Zero-point isotope shift between ¹²C³⁵Cl⁻ and ¹²C³⁷Cl⁻

The ³Σ⁻ state of ¹²C³⁵Cl⁻, not rotating and with electron spin ignored, is modelled in cm⁻¹ on the whole line by

H = −4.83041 d²/dx² + V, V = 11650y² − 400y³ + 2100y⁴ − 200y⁵, y = 1 − e⁻ˣ < 1.

Here x = 1.6(r − 1.889) for a bond length r in Å, and the reduced mass 8.93414 u gives the kinetic coefficient K = 4.83041. V was fitted to CCSD(T)/def2-TZVPPD energies from 1.61 to 2.46 Å (rms error 4 cm⁻¹ about its unrounded minimum) and made to keep a single well outside that range; the rounded numbers define H.

For ¹²C³⁷Cl⁻ (reduced mass 9.05918 u) V is the same and K = 4.76373. With E(K) the lowest eigenvalue, bound Δ = E(4.83041) − E(4.76373), and the rms spread of r in ¹²C³⁵Cl⁻. All claims are about this model, not about experiment.

Bounds, including derived ones and any figure marked "at least", are rounded outwards (lower ones down, upper ones up). Percentages of Δ come from the printed bounds, and ⟨V⟩ is the printed upper bound less the kinetic energy.

Sturm's theorem gives V ≥ 11668(y − 0.00016)² − 0.18, a Morse curve, so at each K used below

E(K) ≥ 0.99984√(11668K) − K/4 − 0.18.

This is 235.979 for ¹²C³⁵Cl⁻ and 234.352 for ¹²C³⁷Cl⁻. The state exp(−px − be⁻ˣ) has kinetic energy Kp/2. For ¹²C³⁵Cl⁻, p = 48.87 and b = 49.4 give 118.03107 and ⟨V⟩ ≈ 118.58423, so E ≤ 236.61530, with energy variance 3.302. For ¹²C³⁷Cl⁻, p = 49.17 and b = 49.7 give 117.11630 and ⟨V⟩ ≈ 117.86444, so E ≤ 234.98074, with energy variance 3.344. From V ≥ 11700y² − 2, the next levels are at least 700.3 and 695.5. Temple's inequality subtracts 3.302/463.68 and 3.344/460.52, leaving the lower bounds 236.60817 and 234.97346.

Subtracting gives 0.9 ≤ Δ ≤ 2.3 with the Morse bound. But H is linear in K, so E(K) is concave, and the slope Δ/0.06668 lies between those of chords reaching a distance h further out on either side, to fictitious masses. Errors in E are then multiplied by 0.06668/h, while curvature costs more as h grows. With h = 0.7, the Morse formula gives E(5.53041) ≥ 252.421 and E(4.06373) ≥ 216.52, so

(252.421 − 236.6153)/0.7 ≤ Δ/0.06668 ≤ (234.98074 − 216.52)/0.7, or 1.50 ≤ Δ ≤ 1.76.

The table repeats this with three grades of bound on E, each also calculated at the fictitious masses. The last multiplies the trial state by a sextic in y (4 ms per mass), which gives [236.6135441, 236.6135449] and [234.9789804, 234.9789811] for the two real ones.

Δ from | Morse | Temple | Temple, 7 functions
subtraction | [0.9, 2.3] | [1.627, 1.642] | [1.6345630, 1.6345645]
h = 2 | [1.45, 1.88] | [1.48, 1.87] | [1.48, 1.87]
h = 0.7 | [1.50, 1.76] | [1.57, 1.71] | [1.57, 1.71]
h = 0.2 | [1.39, 1.87] | [1.609, 1.661] | [1.612, 1.658]
h = 0.05 | [0.7, 2.5] | [1.614, 1.654] | [1.624, 1.645]
h = 0.01 | [−2.7, 5.9] | [1.57, 1.69] | [1.628, 1.642]

With the Morse bound, chords at h = 0.7 narrow the width from 86% of Δ to 16%. With Temple's, subtraction (0.92% of Δ) beats the best chords (2.4%, at h = 0.05). With 7 functions, subtraction (9.2×10⁻⁵% of Δ) beats the best chords (0.86%, at h = 0.01). The table's best ends give 1.6345630 ≤ Δ ≤ 1.6345645 cm⁻¹. The harmonic rule √11650·(√4.83041 − √4.76373) = 1.64302 is too high by at least 0.0084; less the Morse term 0.06668/4 it is 1.62635, too low by at least 0.0082.

The slope dE/dK is ⟨−d²/dx²⟩. Chords to K = 4.83041 ± 0.005, with 11 functions, put it between 24.4218 and 24.4346, so Heisenberg's inequality gives Var x ≥ 1/(4·24.4346). In the other direction, the sum rule Σₙ(Eₙ − E₀)|x₀ₙ|² = 4.83041 gives Var x ≤ 4.83041/(E₁ − E₀). From V ≥ 11800(y − 0.0007)² − 4, E₂ ≥ 1158, and Lehmann's method with 10 functions proves E₁ − E₀ ≥ 466.814. Dividing by the scale 1.6 Å⁻¹, the rms spread of r in ¹²C³⁵Cl⁻ lies in [6.321, 6.358] pm. A grid solution has 6.340 pm, with 1.1% of the sum rule beyond n = 1 (both uncertified). The harmonic value 6.3064 pm is too low by at least 0.014 pm.

Gaps and ratios use the printed bounds unless stated. Intermediate decimals and uncertified values are each rounded from full precision.